Ground-state bootstrap of a loop of three Josephson junctions

Superconducting islands 1 and 2 and the ground, 0, are joined by the junctions 1–0 (area 0.75), 1–2 (flux phase π/2) and 2–0. A junction of the default area, 1, has capacitance C and Josephson energy 2, in units of e²/2C. A further capacitance 0.5C joins 1–0. H = 4nᵀc⁻¹n + V, where c is the capacitance matrix in units of C, nⱼ = −i ∂/∂φⱼ counts Cooper pairs, with no cut-off, and
  V = −1.5 cos φ₁ − 2 cos φ₂ + 2 sin(φ₁ − φ₂).
Bound the ground energy E₀ on both sides.

Bounds, including derived ones, are rounded outwards (lower ones down, upper ones up). Gaps and growth factors come from the printed numbers.

Here c = [2.25, −1; −1, 2], so the charging energy is (16n₁² + 16n₁n₂ + 18n₂²)/7. For an angle θ, write i[H, θ] = 2κm with [θ, m] = i, and V′ = i[m, V]. The stationarity of m sin tθ is the recursion 2κt⟨m cos tθ m⟩ = ⟨V′ sin tθ⟩ − ½κt³⟨cos tθ⟩. For instance, at t = 1:
  θ = φ₁: κ = 16/7, m = n₁ + 0.5n₂, V′ = 1.5 sin φ₁ + sin φ₂ + cos(φ₁ − φ₂)
    ⟨m cos θ m⟩ = (21 − 32⟨cos φ₁⟩ + 14⟨sin φ₂⟩ − 21⟨cos 2φ₁⟩ − 14⟨cos(φ₁ + φ₂)⟩ + 14⟨cos(φ₁ − φ₂)⟩ + 14⟨sin(2φ₁ − φ₂)⟩)/128
  θ = φ₁ − φ₂: κ = 18/7, m = (4n₁ − 5n₂)/9, V′ = (6 sin φ₁ − 10 sin φ₂ + 18 cos(φ₁ − φ₂))/9
    ⟨m cos θ m⟩ = (35⟨cos φ₁⟩ + 21⟨cos φ₂⟩ − 81⟨cos(φ₁ − φ₂)⟩ − 21⟨cos(2φ₁ − φ₂)⟩ − 35⟨cos(φ₁ − 2φ₂)⟩ + 63⟨sin(2φ₁ − 2φ₂)⟩)/324
  θ = φ₂: κ = 18/7, m = (4n₁ + 9n₂)/9, V′ = (6 sin φ₁ + 18 sin φ₂ − 10 cos(φ₁ − φ₂))/9
    ⟨m cos θ m⟩ = (63 − 35⟨sin φ₁⟩ − 81⟨cos φ₂⟩ − 21⟨cos(φ₁ + φ₂)⟩ + 21⟨cos(φ₁ − φ₂)⟩ − 63⟨cos 2φ₂⟩ + 35⟨sin(φ₁ − 2φ₂)⟩)/324

For a real periodic F, H is the local energy ε = (H exp F)/exp F plus a positive form in the operators ∂ⱼ − ∂ⱼF. Take
  F = 0.3 cos φ₁ + 0.4 cos φ₂ − 0.4 sin(φ₁ − φ₂)
  ∂₁F = −0.3 sin φ₁ − 0.4 cos(φ₁ − φ₂)
  ∂₂F = −0.4 sin φ₂ + 0.4 cos(φ₁ − φ₂)
  ε = (−180 − 285 cos φ₁ + 80 sin φ₁ − 340 cos φ₂ − 48 sin φ₂ + 36 cos 2φ₁ + 48 cos(φ₁ + φ₂) − 48 cos(φ₁ − φ₂) + 340 sin(φ₁ − φ₂) + 72 cos 2φ₂ − 48 sin(2φ₁ − φ₂) − 80 sin(φ₁ − 2φ₂) − 72 cos(2φ₁ − 2φ₂))/350
A sum of squares proves ε ≥ −2.43, so E₀ ≥ −2.43. With more harmonics,
  F = 0.37 cos φ₁ − 0.04 sin φ₁ + 0.53 cos φ₂ − 0.53 sin(φ₁ − φ₂) − 0.02 cos 2φ₂ + 0.01 sin(φ₁ − 2φ₂) + 0.02 cos(2φ₁ − 2φ₂)
  ε = (−61958 − 45800 cos φ₁ + 21914 sin φ₁ − 40996 cos φ₂ − 15688 sin φ₂ + 10984 cos 2φ₁ − 2368 sin 2φ₁ + 15688 cos(φ₁ + φ₂) − 3816 sin(φ₁ + φ₂) − 15688 cos(φ₁ − φ₂) + 40996 sin(φ₁ − φ₂) + 10881 cos 2φ₂ − 3816 cos(2φ₁ − φ₂) − 15688 sin(2φ₁ − φ₂) − 1184 cos(φ₁ + 2φ₂) + 128 sin(φ₁ + 2φ₂) − 22746 sin(φ₁ − 2φ₂) − 3816 cos 3φ₂ − 10881 cos(2φ₁ − 2φ₂) + 3604 sin(φ₁ − 3φ₂) + 144 cos 4φ₂ + 1184 cos(3φ₁ − 2φ₂) − 128 sin(3φ₁ − 2φ₂) + 3604 cos(2φ₁ − 3φ₂) − 112 sin(φ₁ − 4φ₂) − 3816 sin(3φ₁ − 3φ₂) − 188 cos(2φ₁ − 4φ₂) + 112 sin(3φ₁ − 4φ₂) + 144 cos(4φ₁ − 4φ₂))/70000
Now ε ≥ −2.12, so E₀ ≥ −2.12.

At level L, an operator O combines products of up to L of V's exponentials, and of up to L − 1 with one nⱼ. Every state has ⟨O†O⟩ ≥ 0, and the ground state is stationary and has ⟨O†[H, O]⟩ ≥ 0 too. The least and greatest ⟨H⟩ that they allow bound E₀, by exactly checked semidefinite duals. The gap is from the lower bound to the best trial energy, relative to the energy gained from V, −E₀ ≈ 1.74.

L | operators | lower, from ⟨O†O⟩ alone | lower | upper | gap | seconds
1 | 9 | −2.15 | −2.02 | none | 0.16 | 0.06
2 | 33 | −1.777 | −1.7459 | −0.62 | 0.0023 | 1

Trial states give E₀ ≤ −1.38 (a product state) and E₀ ≤ −1.7419 (all |nⱼ| ≤ 15). With constraints left out at level 2:

restriction | lower | distance from the best trial energy grows by
only multiples of one term's angle | −1.7512 | ×2.3
⟨O†[H, O]⟩ ≥ 0 only at level 1, stationarity kept | −1.773 | ×7.8
no product of two exponentials | −1.805 | ×16
no new operator uses φ₁ | −1.778 | ×9.0
no new operator uses φ₂ | −1.789 | ×12

The constraints bound other means too. The last two columns are uncertified.

mean of | certified at level 2, with ⟨H⟩ ≤ the trial energy | an optimum of ⟨O†O⟩ ≥ 0 at level 1 | product state
cos φ₁ | [0.473, 0.501] | 0.51 | 0.53
sin(φ₁ − φ₂) | [−0.571, −0.541] | −0.58 | −0.31
cos φ₂ | [0.541, 0.571] | 0.58 | 0.59
n₁² | [0.300, 0.339] | 0.24 | 0.24
n₁n₂ | [−0.182, −0.157] | −0.13 | 0 within 10⁻⁴
cos(φ₁ − φ₂) | [0.247, 0.270] | 0.28 | 0.24
n₂² | [0.320, 0.357] | 0.26 | 0.26

With a flux phase of 0 on junction 1–2 instead, level 2 and a trial state put E₀ in [−2.1806, −2.1738], lower by at least 0.427. With a flux phase of π on junction 1–2 instead, level 2 and a trial state put E₀ in [−1.0582, −1.0570], higher by at least 0.683. Second-order perturbation theory gives −2.048, which is provably too low. The harmonic approximation min V + ½Σω, with min V ≈ −4.778 and ω ≈ 3.10, 3.78, gives −1.338, which is provably too high.